Enclosing the natural occupation numbers of stibine

Stibine, SbH₃, has three equal bonds from Sb, spaced evenly about the z axis at the polar angle ∠HSbz, one of them in the yz plane. It has Sb–H = 1.72 Å and ∠HSbz = 56°. Ĥ is the Coulomb Hamiltonian of 8 electrons (18 more are frozen) in 8 orbitals: 4a₁² 4e⁴ 5a₁² of Hartree–Fock (RHF) in def2-TZVP (whose core potential replaces a further 28 electrons, not counted in the labels), and the span of their 4 most occupied MP2 natural virtuals. Its rounded integrals define a finite-basis problem, not the continuum one. Energies are in mEh, with totals counted from E(RHF) = −240.980 Eh. The Fock levels are 4a₁ −747, 4e −461, 5a₁ −360, 5e 229, 6a₁ 407 and 7a₁ 433. Percentages are uncertified weights of vectors in excitations i → a of the RHF determinant (only the largest are listed).

ψ is the lowest of 924 ¹A′ states (in Cs), and n₁ ≥ … ≥ n₈ are the eigenvalues of its spin-summed one-electron density matrix. Given sharp floors L under its energy and β under the next level, bound them from the energies E and occupations of trial states φ: configuration interaction truncated by excitation rank. Bounds are rounded outwards. Widths are taken from the printed bounds; other table entries, intermediate steps and diagnostics use unrounded values.

As an exception, sums of occupations come from their rounded bounds. The margin (±) from Weyl's inequality is rounded up.

The second ¹A′ level (81% 5a₁ → 5e), rounded down, is β = 291. A verified Cholesky factorization of Ĥ − β plus a rank-one term proves that only ψ lies below it (this step needs the whole matrix, and is not timed below). A converged Temple bound gives L ≈ −57.418. By Eckart, the angle between φ and ψ has sin²θ ≤ (E − L)/(β − L). Half of any orbital's occupation is a probability, sin²α, and no measurement separates two states by more than their angle, so α moves by at most θ. By min–max this holds for each n_k.

CISD lies 2.4319 above L, so θ ≤ arcsin √(2.4319/348.418) ≈ 0.08365. Its n₅ = 0.0345 has α = 0.1318, so ψ's lies between 2 sin²(0.1318 − θ) and 2 sin²(0.1318 + θ), in [0.004, 0.092]. Its n₄ = 1.9645 has α = 1.4372, so ψ's lies between 2 sin²(1.4372 − θ) and 2 sin²(1.4372 + θ), in [1.907, 1.996]. Weyl's inequality with the trace distance gives only n₅ = 0.0345 ± 0.168, which does not even prove it positive. The last column divides by the uncertified true n₅ = 0.0391.
φ | dimension | ms to find φ | E − L | θ ≤ | true θ (uncertified) | n₄ of φ | of ψ | n₅ of φ | of ψ | width/n₅
RHF | 1 | <0.1 | 57.4 | 0.419 | 0.24 | 2 | [1.670, 2] | 0 | [0, 0.330] | 8.4
CISD | 87 | 1 | 2.43 | 0.0837 | 0.038 | 1.9645 | [1.907, 1.996] | 0.0345 | [0.004, 0.092] | 2.3
CISDT | 299 | 8 | 1.84 | 0.0729 | 0.032 | 1.9638 | [1.914, 1.993] | 0.0354 | [0.007, 0.084] | 2.0
CISDTQ | 625 | 43 | 0.0338 | 0.00985 | 0.0035 | 1.9602 | [1.954, 1.966] | 0.0390 | [0.033, 0.045] | 0.31
CISDTQ5 | 837 | 85 | 0.0166 | 0.00691 | 0.0024 | 1.9602 | [1.9562, 1.9640] | 0.0391 | [0.0353, 0.0430] | 0.20
CISDTQ56 | 913 | 110 | 7.07×10⁻⁵ | 0.000451 | 0.00013 | 1.9602 | [1.95990, 1.96041] | 0.0391 | [0.03886, 0.03937] | 0.013

With CISDTQ56's θ ≤ 0.000451:
occupation | φ's natural orbital | in φ | α | in ψ
n₁ | 99% 4a₁ | 1.99152 | 1.50565 | [1.99140, 1.99165]
n₂, n₃ | 100% 4e | 1.96691 | 1.44182 | [1.96668, 1.96715]
n₄ | 99% 5a₁ | 1.96016 | 1.42918 | [1.95990, 1.96041]
n₅, n₆ | 100% 5e | 0.03912 | 0.14031 | [0.03886, 0.03937]
n₇ | 81% 6a₁ | 0.02612 | 0.11453 | [0.02591, 0.02633]
n₈ | 81% 7a₁ | 0.01014 | 0.07126 | [0.01001, 0.01027]

The weak occupations, from n₅ on, add up to [0.1136, 0.1154], while 8 less the others gives [0.1136, 0.1154]. Between 0.02 and 1.98, a common rule for choosing active orbitals, lie n₂ to n₇, and provably no others. Lowering L by 0.1 would widen n₅ to [0.030, 0.050], by 1 to [0.015, 0.075] and by 10 to [0, 0.184].

Varying Sb–H, with new orbitals, CISDTQ56 gives:
Sb–H | E − L | β − L | θ ≤ | n₄ of φ | of ψ | n₅ of φ | of ψ
1.72 Å | 7.07×10⁻⁵ | 348 | 0.000451 | 1.9602 (5a₁) | [1.95990, 1.96041] | 0.0391 (5e) | [0.03886, 0.03937]
2.00 Å | 0.000283 | 285 | 0.000998 | 1.9386 (5a₁) | [1.9378, 1.9393] | 0.0628 (5e) | [0.0620, 0.0635]
2.30 Å | 0.00121 | 213 | 0.00239 | 1.8920 (5a₁) | [1.8898, 1.8942] | 0.1094 (5e) | [0.1072, 0.1116]
2.80 Å | 0.00936 | 115 | 0.00903 | 1.7367 (5a₁) | [1.724, 1.749] | 0.2668 (6a₁) | [0.254, 0.280]

So n₅ rises at each step from 1.72 Å to 2.80 Å.